Casimir bounds for Mn₁₄ as a polyhedron of 12 triangles and 6 quadrilaterals

Sites 1, 3, 5, 6, 7, 9, 13 are Mn⁴⁺ (s = 3/2); sites 2, 4, 8, 10, 11, 12, 14 are Mn³⁺ (s = 2). H = Σ J Sᵢ·Sⱼ over 30 bonds (model values, cm⁻¹):
J = 40 on 1–6, 3–6, 5–6, 6–7, 6–9, 6–13
J = 10 on 2–11, 4–11, 8–11, 10–11, 11–12, 11–14
J = −10 on 1–2, 1–12, 2–3, 3–4, 4–5, 5–10, 7–8, 7–14, 8–9, 9–10, 12–13, 13–14
J = 6 on 2–4, 2–12, 4–10, 8–10, 8–14, 12–14
Bound E₀, the lowest of its 1.3×10⁹ energies, by splitting H into solvable pieces.

Bounds, including those in the coupled state's steps, are rounded outwards (lower ones down, upper ones up). Gaps, the slack and its shares come from the printed numbers.

If H is a sum of pieces, E₀ is at least the sum of their lowest eigenvalues. S(A) sums the spins on the sites A, so S(A)² = Σ s(s+1) + 2Σ Sᵢ·Sⱼ. Two such spins of sizes a and b, coupled to c (written a ⊗ b → c), have S(A)·S(B) = [c(c+1) − a(a+1) − b(b+1)]/2. Images are under the 12 symmetries generated by (2 12)(3 13)(4 14)(5 7)(8 10) and (1 3)(4 12)(5 13)(7 9)(10 14).

Minimizing each bond, E₀ ≥ −12×10×(3/2)×2 − 6×40×(3/2)×(3/2 + 1) − 6×6×2×(2 + 1) − 6×10×2×(2 + 1) = −1836. That would need S₁₁·S(2,4,8,10,12,14) = −6×6 = −36, below its minimum −26.

A star is a site with some of its neighbours. A linear program shares the couplings among stars:
  40 S₆·S(1,3,5,7,9,13) ≥ −40×(3/2)×(9 + 1) = −600
  7 S₁₁·S(2,4,8,10,12,14) ≥ −7×2×(12 + 1) = −182
  3 S₂·S(4,11,12) ≥ −3×2×(6 + 1) = −42 [6 images]
  −10 S₁·S₂ ≥ −10×(3/2)×2 = −30 [12 images]
Pairs in several pieces get their full J: 2×3 = 6 on 2–4; 7 + 3 = 10 on 2–11 (and pairs equivalent by symmetry). So E₀ ≥ −600 − 182 − 6×42 − 12×30 = −1394. No weights do better: ⟨Sᵢ·Sⱼ⟩ = 3 on 1–2; −2.5 on 1–6; −29/6 on 2–4; −13/3 on 2–11 (and images) obeys all such inequalities at this energy. But it makes S(2,4,11)² = 18 + 2×(−29/6 − 2×13/3) = −9, below its minimum 0.

Adding triangles:
  40 S₆·S(1,3,5,7,9,13) ≥ −40×(3/2)×(9 + 1) = −600
  0.5 S₂·S(4,12) ≥ −0.5×2×(4 + 1) = −5; likewise S₄·S(2,10), S₈·S(10,14), S₁₀·S(4,8), S₁₂·S(2,14) and S₁₄·S(8,12)
  2.5 S(2,4,11)² ≥ 0; likewise S(2,11,12)², S(4,10,11)², S(8,10,11)², S(8,11,14)² and S(11,12,14)²
  −10 S₁·S₂ ≥ −10×(3/2)×2 = −30 [12 images]
Pairs in several pieces get their full J: 5 + 2×0.5 = 6 on 2–4; 2×5 = 10 on 2–11 (and pairs equivalent by symmetry). Subtract the squares' s(s+1) terms, 45×6 = 270. So E₀ ≥ −600 − 6×5 − 12×30 − 270 = −1260. Bicliques such as S(1,3)·S(2,6) gain nothing.

S(A)², S(B)² and S(A)·S(B) commute, so mixed pieces are solvable too, bonded or not:
  40 S₆·S(1,3,5,7,9,13) ≥ −40×(3/2)×(9 + 1) = −600
  10 S₁₁·S(2,4,8,10,12,14) + 0.84 S(2,4,8,10,12,14)² is least at 2 ⊗ 11 → 9: 10×(−24) + 0.84×132 = −129.12
  −0.21 S(2,4)·S(8,10,14) + 0.1575 S(2,4)² + 0.045 S(8,10,14)² is least at 4 ⊗ 6 → 10: −0.21×24 + 0.1575×20 + 0.045×42 = 0 [12 images]
  −10 S₁·S(2,12) + 1.875 S(2,12)² is least at 3/2 ⊗ 4 → 11/2: −10×6 + 1.875×20 = −22.5 [6 images]
  −0.6 S₂·S₁₀ ≥ −0.6×2×2 = −2.4; likewise S₂·S₁₄, S₄·S₈, S₄·S₁₂, S₈·S₁₂ and S₁₀·S₁₄
Pairs in several pieces get their full J: 3.75 + 1.68 + 2×0.315 + 4×0.09 − 2×0.21 = 6 on 2–4; 1.68 − 8×0.21 = 0 on 2–8; 1.68 + 2×0.09 − 6×0.21 − 0.6 = 0 on 2–10 (and pairs equivalent by symmetry). Subtract the squares' s(s+1) terms, 32.94×6 = 197.64. So E₀ ≥ −600 − 129.12 − 6×22.5 − 6×2.4 − 197.64 = −1076.16.

Any state's mean energy bounds E₀ from above. A collinear state with 6, 11 down frustrates 2–4, 2–12, 4–10, 8–10, 8–14, 12–14 and gives −6×90 − 6×40 − 12×30 + 6×24 = −996. In a coupled state Sᵢ acts as gᵢS(A) (projection theorem), with g = 1 at first. Joining A to B adds the energy K times the product S(A)·S(B), where K = Σ J gᵢgⱼ over the bonds between them:
  Align S(1,3,5,7,9,13) to 9: g = 1/6.
  Align S(2,4,8,10,12,14) to 12: g = 1/6, inner bonds 6×6×4 = 144.
  S(1,3,5,7,9,13) with S₆, 9 ⊗ 3/2 → 15/2: product (63.75 − 90 − 3.75)/2 = −15, K = 6×40×(1/6) = 40, energy −600; g scales by (90 − 15)/63.75 = 20/17 and −3/17.
  S(2,4,8,10,12,14) with S₁₁, 12 ⊗ 2 → 10: product (110 − 156 − 6)/2 = −26, K = 6×10×(1/6) = 10, energy −260; g scales by (156 − 26)/110 = 13/11 and −2/11.
  S(1,3,5,6,7,9,13) with S(2,4,8,10,11,12,14), 15/2 ⊗ 10 → 35/2: product (323.75 − 63.75 − 110)/2 = 75, K = −12×10×(10/51)×(13/66) = −2600/561, energy < −347.5.
So E₀ ≤ 144 − 600 − 260 − 347.5 = −1063.5, with S = 35/2.

method | certified E₀ | relative gap to −1067.04
30 bonds | ≥ −1836.0 | 72%
+ 294 stars | ≥ −1394.0 | 31%
+ 12 triangles | ≥ −1260.0 | 18%
+ 18 bicliques | ≥ −1260.0 | 18%
26 pieces as above | ≥ −1076.2 | 0.86%
best mixed pieces found on pairs, ≤ 6 connected sites, stars or bicliques (0.4 s) | ≥ −1076.1 | 0.85%
SDP, ⟨O†O⟩ ≥ 0 for O linear in the spins (14 moments, <0.1 s) | ≥ −1613.3 | 51%
SDP, O quadratic (422 moments, 0.4 s) | ≥ −1067.86 | 0.077%
collinear | ≤ −996.0 | 6.7%
coupled | ≤ −1063.5 | 0.33%
matrix-product state (77 multiplets kept, S = 35/2, 2 s) | ≤ −1067.04 | 0

Uncertified ⟨Sᵢ·Sⱼ⟩, averaged over images, in the matrix-product state (coupled state in brackets): 2.94 (2.90) on 1–2, −2.50 (−2.50) on 1–6, 4.00 (4.00) on 2–4, −4.31 (−4.33) on 2–11. The last split's slack, −1067.04 + 1076.16 = 9.12, divides among its pieces by how far their means in that state (from unrounded correlations) exceed their minima:
piece | mean | minimum | share with images
−10 S₁·S(2,12) + 1.875 S(2,12)² | −21.39 | −22.5 | 73%
10 S₁₁·S(2,4,8,10,12,14) + 0.84 S(2,4,8,10,12,14)² | −127.7 | −129.12 | 16%
40 S₆·S(1,3,5,7,9,13) | −599.0 | −600 | 11%
−0.21 S(2,4)·S(8,10,14) + 0.1575 S(2,4)² + 0.045 S(8,10,14)² | 0.000001 | 0 | <0.5%
−0.6 S₂·S₁₀ | −2.399999 | −2.4 | <0.5%